Contact forces on a line: energy bounds for ABCD with masses 2 : 2 : 2 : 1

Particles on a continuous line, at zero total momentum, have H = Σpᵢ²/2mᵢ − Σgᵢⱼ δ(xᵢ − xⱼ), with ħ = 1, masses m_A = 2, m_B = 2, m_C = 2 and m_D = 1, and couplings g_AB = 2, g_AC = 3, g_AD = 1, g_BC = 0, g_BD = 1 and g_CD = 0. Bound the bottom E of the spectrum of ABCD, and test its stability.

Bounds given as decimals are rounded outwards (lower ones down, upper ones up), and decimal values of ε down. Percentages come from the printed numbers.

Pairs. If the kinetic energy is shared out as Σaᵢⱼpᵢⱼ², with pᵢⱼ conjugate to xᵢ − xⱼ, each attractive pair contributes at least −g²/4a. With μ the reduced mass, the naive a = 1/(6μ) drops the pairs' overall motion, and Hall and Post's a = (mᵢ + mⱼ)/(2μΣm) does not. Their optimized version also mixes spectators' momenta into each pᵢⱼ (particles are numbered alphabetically). Percentages are gaps to the best upper bound, relative to its size.
The attractive pairs AB, AC, AD and BD get a = (1/6, 1/6, 1/4, 1/4) and E ≥ −6 − 27/2 − 1 − 1 = −43/2 (168%), or a = (2/7, 2/7, 9/28, 9/28) and E ≥ −7/2 − 63/8 − 7/9 − 7/9 = −931/72 (61%). With p₁₂ = (p₁ − p₂)/2 + (115/378)p₃ + (11/189)p₄, p₁₃ = (p₁ − p₃)/2 + (35/218)p₂ + (13/109)p₄, p₁₄ = (p₁ − p₄)/2 + (185/537)p₂ + (227/537)p₃ and p₂₄ = (p₂ − p₄)/2 + (174/559)p₁ + (339/1118)p₃, the shares can be a = (0.42289, 0.48158, 0.35995, 0.36008), rounded down, and E ≥ −8.426 (5.1%).

Orderings. Cut space into the orderings of the particles, and split each contact's g into shares y and y′ for the two orderings that meet there. In one ordering, give the particles numbers u that step up by y from left to right. Completing the squares |∂ᵢΨ + 2mᵢuᵢΨ|², with Σmu shifted to 0, absorbs those shares and leaves the energy ε = −2[Σmu² − (Σmu)²/Σm], so E ≥ min ε. One choice is y = g/2. Another is Barta's, 2mᵢuᵢ = −∂ᵢ ln ψ for ψ = exp(−Σκᵢⱼ|xᵢ − xⱼ|) with κ = μg, and then ε is ψ's local energy. Mirror images are counted together.
Here κ = 2 (AB), 3 (AC), 2/3 (AD), 0 (BC), 2/3 (BD) and 0 (CD).
ordering | ε for y = g/2 | 2mu from ψ | its ε
ABCD | −20/7 | −17/3, 4/3, 3, 4/3 | −209/18
ABDC | −38/7 | −17/3, 4/3, 4/3, 3 | −209/18
ACBD | −54/7 | −17/3, 3, 4/3, 4/3 | −209/18
ACDB | −62/7 | −17/3, 3, 0, 8/3 | −217/18
ADBC | −19/7 | −17/3, 0, 8/3, 3 | −217/18
ADCB | −5/7 | −17/3, 0, 3, 8/3 | −217/18
BACD | −110/7 | −8/3, −5/3, 3, 4/3 | −101/18
BADC | −38/7 | −8/3, −5/3, 4/3, 3 | −101/18
BCAD | −69/7 | −8/3, −3, 13/3, 4/3 | −173/18
BDAC | −94/7 | −8/3, 0, −1/3, 3 | −73/18
CABD | −122/7 | −3, 1/3, 4/3, 4/3 | −65/18
CBAD | −5 | −3, −8/3, 13/3, 4/3 | −173/18
Halving is limited by CABD, where u = (0, 3/2, 5/2, 3) and E ≥ −2[26 − 11²/7] = −122/7 (117%). Barta's choice is limited by ACDB, and gives E ≥ −217/18 (50%).

Best shares. Maximizing min ε, with y + y′ ≥ g at each contact, is a convex problem, whose solution is rounded here. The last column compares its multipliers with the orderings' probabilities in the best one-term trial state, each rounded so that they add up to 1.
ordering | y | ε | probability
ABCD | 1.53, 0.25, −0.01 | −8.191 | 0.093 / 0.080
ABDC | 1.38, 0.43, 0.01 | −8.162 | 0.041 / 0.033
ACBD | 1.75, −0.25, 0.37 | −8.228 | 0.126 / 0.114
ACDB | 1.69, −0.52, 0.63 | −8.145 | 0.066 / 0.057
ADBC | 1.16, 0.57, 0.04 | −8.170 | 0.034 / 0.028
ADCB | 1.25, 0.52, −0.04 | −8.182 | 0.037 / 0.033
BACD | 0.47, 1.32, −0.19 | −8.119 | 0.126 / 0.138
BADC | 0.62, 1.03, 0.19 | −8.193 | 0.051 / 0.058
BCAD | −0.12, 1.68, −0.25 | −8.209 | 0.123 / 0.115
BDAC | 0.69, −0.03, 1.31 | −8.104 | 0.068 / 0.083
CABD | 1.25, 0.47, 0.31 | −8.177 | 0.132 / 0.165
CBAD | 0.12, 1.53, −0.16 | −8.159 | 0.103 / 0.096
So E ≥ −8.228, and with six decimals in y, E ≥ −8.173 (2.0%, 0.1 s).

Upper bounds. The state exp(−Σ c × gap between neighbours) is continuous if each rate c depends only on the two groups that the gap separates, and an ordering then has weight Π1/c, as does its mirror image.
Barta's ψ has c = 17/3 (A|BCD), 8/3 (B|ACD), 3 (C|ABD), 4/3 (D|ABC), 13/3 (AB|CD), 8/3 (AC|BD) and 17/3 (AD|BC), and the weighted mean of its ε gives E ≤ −77/10. Rates (5.2, 3, 3.6, 1.5, 4.6, 3.2, 5.5) give −7.926, and a sum of six such terms gives −8.014 (3.7 s).

Result. The same method bounds the fragments, whose energies are the break-up thresholds. For the whole cluster, −8.173 ≤ E ≤ −8.014. The thresholds obey E(ABC) ≥ −6.905, E(ACD) ≥ −4.894, E(BD) + E(AC) ≥ −4.834 and E(ABD) ≥ −3.204, and the rest are no lower than the last, so ABCD is stable by at least 1.1.